Limits on short-range order in an alloy on the square-octagon lattice

The infinite square-octagon lattice consists of the integer points (x, y) with exactly one coordinate divisible by 3, with metric R² = x² + y². A fraction θ of the sites hold solute atoms (n = 1), and the rest host atoms (n = 0). Each symmetry class of pairs has a mean P = ⟨nᵢnⱼ⟩ and a Warren–Cowley parameter α = (P − θ²)/(θ − θ²).

class | R² | example | pairs per site
1 | 1 | (1,0) to (2,0) | 1/2
2 | 2 | (1,0) to (0,1) | 1
3 | 4 | (−1,0) to (1,0) | 1/2

Bound α₃ from both sides, over all arrangements with (θ, α₁, α₂) = (1/2, 0.35, 0.3), (1/2, 0.75, −0.7), (2/5, −0.6, −0.4) or (1/6, 0, −0.2).

An inequality that holds in every state of a small cluster can be averaged over all the cluster's symmetry images. That makes it a linear constraint on the moments (θ, P₁, P₂, P₃) in any configuration, periodic or not. Below, a, b, c, … are the values on a cluster's sites, in order, and brackets give the classes of their pairs. Coexisting domains of periodic structures attain any weighted mean of their moments.

For (1/2, 0.35, 0.3), P = (1 + α)/4.
Trivially P₁ ≥ 0, so α₁ ≥ −1. Let I be solute atoms only where x + y ≡ 1 mod 3 (4-site cell), with moments (1/2, 0, 1/4, 0). Pure I attains it.
On the pair a (1,0), b (2,0) [in class 1], L₁ = ⟨b(1−a)⟩ = θ − P₁ ≥ 0.
P₁ = θ − L₁ ≤ 1/2, so α₁ ≤ 1. Let II be the pure host, with moments (0, 0, 0, 0). Let III be the pure solute, with moments (1, 1, 1, 1). The mixture (1/2) II + (1/2) III attains it.

Now fix α₁ = 0.35, so that P₁ = 27/80.
Trivially P₂ ≥ 0, so α₂ ≥ −1. Let IV be solute atoms only where 3x + y ≡ 0, 1, 5 mod 6 (8-site cell), with moments (1/2, 0, 0, 1/2). Let V be solute atoms only where x ≡ 0 mod 3 (4-site cell), with moments (1/2, 1/2, 0, 1/2). The mixture (13/40) IV + (27/40) V attains it.
On (1,0), (0,1) [in class 2], L₂ = ⟨b(1−a)⟩ = θ − P₂ ≥ 0.
P₂ = θ − L₂ ≤ 1/2, so α₂ ≤ 1. Let VI be solute atoms only where x + y ≡ 0 mod 2 (8-site cell), with moments (1/2, 0, 1/2, 1/2). The mixture (27/80) II + (13/40) VI + (27/80) III attains it.

Now fix α₂ = 0.3, so that P₁ = 27/80 and P₂ = 13/40.
On the right triangle a (−1,0), b (1,0), c (0,1) [ac, bc in class 2; ab in 3], the integer N = a+b−c has ⟨N⟩ = θ and ⟨N²⟩ = 3θ − 4P₂ + 2P₃, so N(N−1) ≥ 0 gives L₃ = θ − 2P₂ + P₃ ≥ 0.
P₃ = 2P₂ + L₃ − θ ≥ 3/20, so α₃ ≥ −2/5. Let VII be solute atoms only where x + y ≡ 1, 2 mod 6 (8-site cell), with moments (1/2, 1/2, 1/4, 0). The mixture (1/40) I + (3/10) VI + (27/40) VII attains it.
On (−1,0), (1,0) [in class 3], L₄ = ⟨a(1−b)⟩ = θ − P₃ ≥ 0.
P₃ = θ − L₄ ≤ 1/2, so α₃ ≤ 1. The mixture (13/40) II + (13/40) IV + (1/40) V + (13/40) III attains it. These bounds on α₃ span 70% of a lone pair's range, −1 to 1.

For (1/2, 0.75, −0.7), P = (1 + α)/4, so P₁ = 7/16 and P₂ = 3/40.
On the sites of L₃, (a+b+c−1)(a+b+c−2) ≥ 0 gives L₅ = 1 − 3θ + 2P₂ + P₃ ≥ 0.
P₃ = 3θ + L₅ − 1 − 2P₂ ≥ 7/20, so α₃ ≥ 2/5. The mixture (1/8) IV + (23/40) V + (3/10) VII attains it.
P₃ = θ − L₄ ≤ 1/2, so α₃ ≤ 1. The mixture (3/40) II + (1/8) IV + (29/40) V + (3/40) III attains it. These bounds on α₃ span 30% of a lone pair's range, −1 to 1. They rule out α₃ = 0.

For (2/5, −0.6, −0.4), P = (4 + 6α)/25, so P₁ = 2/125 and P₂ = 8/125.
On the square a (0,−1), b (−1,0), c (1,0), d (0,1) [ab, ac, bd, cd in 2; ad, bc in 3], N = a+b+c+d has ⟨N⟩ = 4θ and ⟨N²⟩ = 4θ + 8P₂ + 4P₃, so (N−1)(N−2) ≥ 0 gives L₆ = 1 − 4θ + 4P₂ + 2P₃ ≥ 0.
P₃ = (4θ + L₆ − 1 − 4P₂)/2 ≥ 43/250, so α₃ ≥ 1/20. Let VIII be solute atoms only where x ≡ 1 mod 3 (4-site cell), with moments (1/4, 0, 0, 0). The mixture (2/5) VIII + (43/125) IV + (28/125) I + (4/125) VII attains it.
P₃ = θ − L₄ ≤ 2/5, so α₃ ≤ 1. The mixture (27/125) II + (84/125) IV + (12/125) VI + (2/125) III attains it. These bounds on α₃ span 57% of a lone pair's range, −2/3 to 1. They rule out α₃ = 0.

For (1/6, 0, −0.2), P = (1 + 5α)/36, so P₁ = 1/36 and P₂ = 0.
Trivially P₃ ≥ 0, so α₃ ≥ −1/5. Let IX be solute atoms only where x + 3y ≡ 1, 2 mod 6 (8-site cell), with moments (1/4, 1/4, 0, 0). The mixture (1/3) II + (5/9) VIII + (1/9) IX attains it.
P₃ = θ − L₄ ≤ 1/6, so α₃ ≤ 1. The mixture (2/3) II + (5/18) IV + (1/18) V attains it. These bounds on α₃ span 100% of a lone pair's range, −1/5 to 1.

The searches whose results were kept took under 0.01 s, with candidate clusters and inequalities already listed.